Ising model on the AlB₂-type lattice, with J₁, J₂, J₃, J₃′ and J₄″

The infinite AlB₂-type lattice consists of the integer points (x, y, z) with z even and x − y divisible by 3 (type A), or z odd and x − y not divisible by 3 (type B), with metric R² = 2x² + 2xy + 2y² + z². Each site has a spin σ = ±1, and H = Σ J σᵢσⱼ, counting each pair once, with couplings labelled by symmetry class.

class | R² | example | pairs per site
1 | 2 | (1,0,1) to (0,1,1), B–B | 1
2 | 3 | (0,0,0) to (1,0,1), A–B | 4
3 | 4 | (1,0,−1) to (1,0,1), B–B | 2/3
3′ | 4 | (0,0,0) to (0,0,2), A–A | 1/3
4″ | 6 | (0,0,0) to (1,1,0), A–A | 1

Bound the ground-state energy per site, E₀, for (J₁, J₂, J₃, J₃′, J₄″) = (3, 1, 2, 2, 1), (−3, −1, 2, 2, 1), (4, 2, 1, −1, 1) and (−20, −3, −18, 18, 20).

With spatial averages C = ⟨σᵢσⱼ⟩, the energy per site is E = J₁C₁ + 4J₂C₂ + (2/3)J₃C₃ + (1/3)J₃′C₃′ + J₄″C₄″. An inequality that holds in every state of a small cluster can be averaged over all the cluster's symmetry images. That makes it a linear constraint on these moments in any configuration, periodic or not. Below, a, b, c, … are the values on a cluster's sites, in order, and brackets give the classes of their pairs. Each step adds a constraint that the last optimum violates, and minimizes E again. The steps were picked from a wider search, with the final certificate known.

For (3, 1, 2, 2, 1), E = 3C₁ + 4C₂ + (4/3)C₃ + (2/3)C₃′ + C₄″. Term by term, E ≥ −10 at the moments (C₁, C₂, C₃, C₃′, C₄″) = (−1, −1, −1, −1, −1).
On the triangle a (1,0,−1), b (0,0,0), c (1,0,1) [ab, bc in class 2; ac in 3], ⟨(a+b+c)²⟩ = 3 + 4C₂ + 2C₃ ≥ 1, as the sum is odd, so L₁ = 1 + 2C₂ + C₃ ≥ 0. It was −2 at the last optimum; now linear programming gives E ≥ −22/3 at (−1, −1, 1, −1, −1).
On the triangle a (0,0,0), b (1,0,1), c (0,0,2) [ab, bc in 2; ac in 3′], (a+b+c)² ≥ 1 gives L₂ = 1 + 2C₂ + C₃′ ≥ 0. It was −2; now E ≥ −6 at (−1, −1, 1, 1, −1).
On (2,−1,0), (0,0,0), (1,1,0) [all pairs in class 4″], (a+b+c)² ≥ 1 gives L₃ = 1 + 3C₄″ ≥ 0. It was −2; now E ≥ −16/3 at (−1, −1, 1, 1, −1/3).
The certificate is E + 16/3 = (4/3)L₁ + (2/3)L₂ + (1/3)L₃ + 3(1 + C₁), in which no term is negative. From above, a search of periodic cells suggests σ = −1 only at (0,0,0), (2,0,1), (0,1,1), (0,3,2), (1,0,3), (0,2,3), with periods (1,1,0), (0,0,4), (3,−3,0) (12-site cell). Per cell 12 of 12, 24 of 48, 8 of 8, 4 of 4 and 8 of 12 pairs are antiparallel, and the moments are (−1, 0, −1, −1, −1/3), so E₀ = −16/3.
Relative to the ordering energy (a uniformly random configuration’s energy minus this one’s), 16/3, the gap went 88%, 38%, 13%, 0, and dropping one constraint reopens it to 50% (L₁), 25% (L₂) or 13% (L₃). The simpler choice of σ = −1 only where 4x − 4y + 3z ≡ 0, 1, 11 mod 12 (6-site cell) has moments (−1, 0, −1, −1, 1), so the certificate's nonzero term is L₃ = 4, and it lies (1/3)·4 = 4/3 above the lower bound.

For (−3, −1, 2, 2, 1), E = −3C₁ − 4C₂ + (4/3)C₃ + (2/3)C₃′ + C₄″. With L₁ to L₃, E ≥ −28/3 at (1, 1, −1, −1, −1/3).
On the sites of L₁, (a−b+c)² ≥ 1 gives L₄ = 1 − 2C₂ + C₃ ≥ 0. It was −2; now E ≥ −20/3 at (1, 1, 1, −1, −1/3).
On the sites of L₂, (a−b+c)² ≥ 1 gives L₅ = 1 − 2C₂ + C₃′ ≥ 0. It was −2; now E ≥ −16/3 at (1, 1, 1, 1, −1/3).
The certificate is E + 16/3 = (1/3)L₃ + (4/3)L₄ + (2/3)L₅ + 3(1 − C₁). Take σ = −1 only at (0,0,0), (1,0,1), (2,0,1), (0,1,1), (0,2,1), (0,3,2), with periods (1,1,0), (0,0,4), (3,−3,0) (12-site cell). Per cell 0 of 12, 24 of 48, 8 of 8, 4 of 4 and 8 of 12 pairs are antiparallel, and the moments are (1, 0, −1, −1, −1/3), so E₀ = −16/3.
Relative to the ordering energy, 16/3, the gap went 75%, 25%, 0, and dropping one constraint reopens it to 13% (L₃), 50% (L₄) or 25% (L₅). The simpler choice of σ = +1 everywhere has moments (1, 1, 1, 1, 1), so the certificate's nonzero term is L₃ = 4, and it lies (1/3)·4 = 4/3 above the lower bound.

For (4, 2, 1, −1, 1), E = 4C₁ + 8C₂ + (2/3)C₃ − (1/3)C₃′ + C₄″. With L₁ to L₅, E ≥ −12 at (−1, −1, 1, 1, −1/3).
On (0,0,0), (1,0,1), (0,1,1) [bc in 1; ab, ac in 2], (a+b+c)² ≥ 1 gives L₆ = 1 + C₁ + 2C₂ ≥ 0. It was −2; now E ≥ −16/3 at (−1, 0, −1, 1, −1/3).
The certificate is E + 16/3 = (2/3)L₁ + (1/3)L₃ + (10/3)L₆ + (2/3)(1 + C₁) + (1/3)(1 − C₃′). Take σ = −1 only at (0,0,0), (2,0,1), (0,1,1), (0,0,2), (1,0,3), (0,2,3), with periods (1,1,0), (0,0,4), (3,−3,0) (12-site cell). Per cell 12 of 12, 24 of 48, 8 of 8, 0 of 4 and 8 of 12 pairs are antiparallel, which matches the optimum, so E₀ = −16/3.
Relative to the ordering energy, 16/3, the gap went 125%, 0, and dropping one constraint reopens it to 13% (L₃) or 125% (L₆). Dropping just L₁ costs nothing. For general couplings the multipliers are 2J₃/3 on L₁, J₄″/3 on L₃, (6J₂ − 2J₃)/3 on L₆, (3J₁ − 6J₂ + 2J₃)/3 on (1 + C₁) and −J₃′/3 on (1 − C₃′). Varying J₃ alone, the proof holds for 0 ≤ J₃ ≤ 6. Below 0 the structure is beaten by σ = −1 only where x − y ≡ 0, 2, 5 mod 6 (6-site cell), with moments (−1, 0, 1, 1, −1/3).

For (−20, −3, −18, 18, 20), E = −20C₁ − 12C₂ − 12C₃ + 6C₃′ + 20C₄″. With L₁ to L₆, E ≥ −134/3 at (1, 1, 1, 1, −1/3).
The certificate is E + 134/3 = (20/3)L₃ + 6L₅ + 20(1 − C₁) + 12(1 − C₃). Take σ = −1 only where 2x + 2y + z ≡ 0 mod 4 (6-site cell). Per cell 0 of 6, 12 of 24, 0 of 4, 2 of 2 and 4 of 6 pairs are antiparallel, and the moments are (1, 0, 1, −1, −1/3), so E₀ = −134/3.
Relative to the ordering energy, 134/3, dropping one constraint reopens the gap to 30% (L₃) or 27% (L₅). The simpler choice of σ = +1 everywhere has moments (1, 1, 1, 1, 1), so the certificate's nonzero term is L₃ = 4, and it lies (20/3)·4 = 80/3 above the lower bound.

The searches whose results were kept took 0.8 s.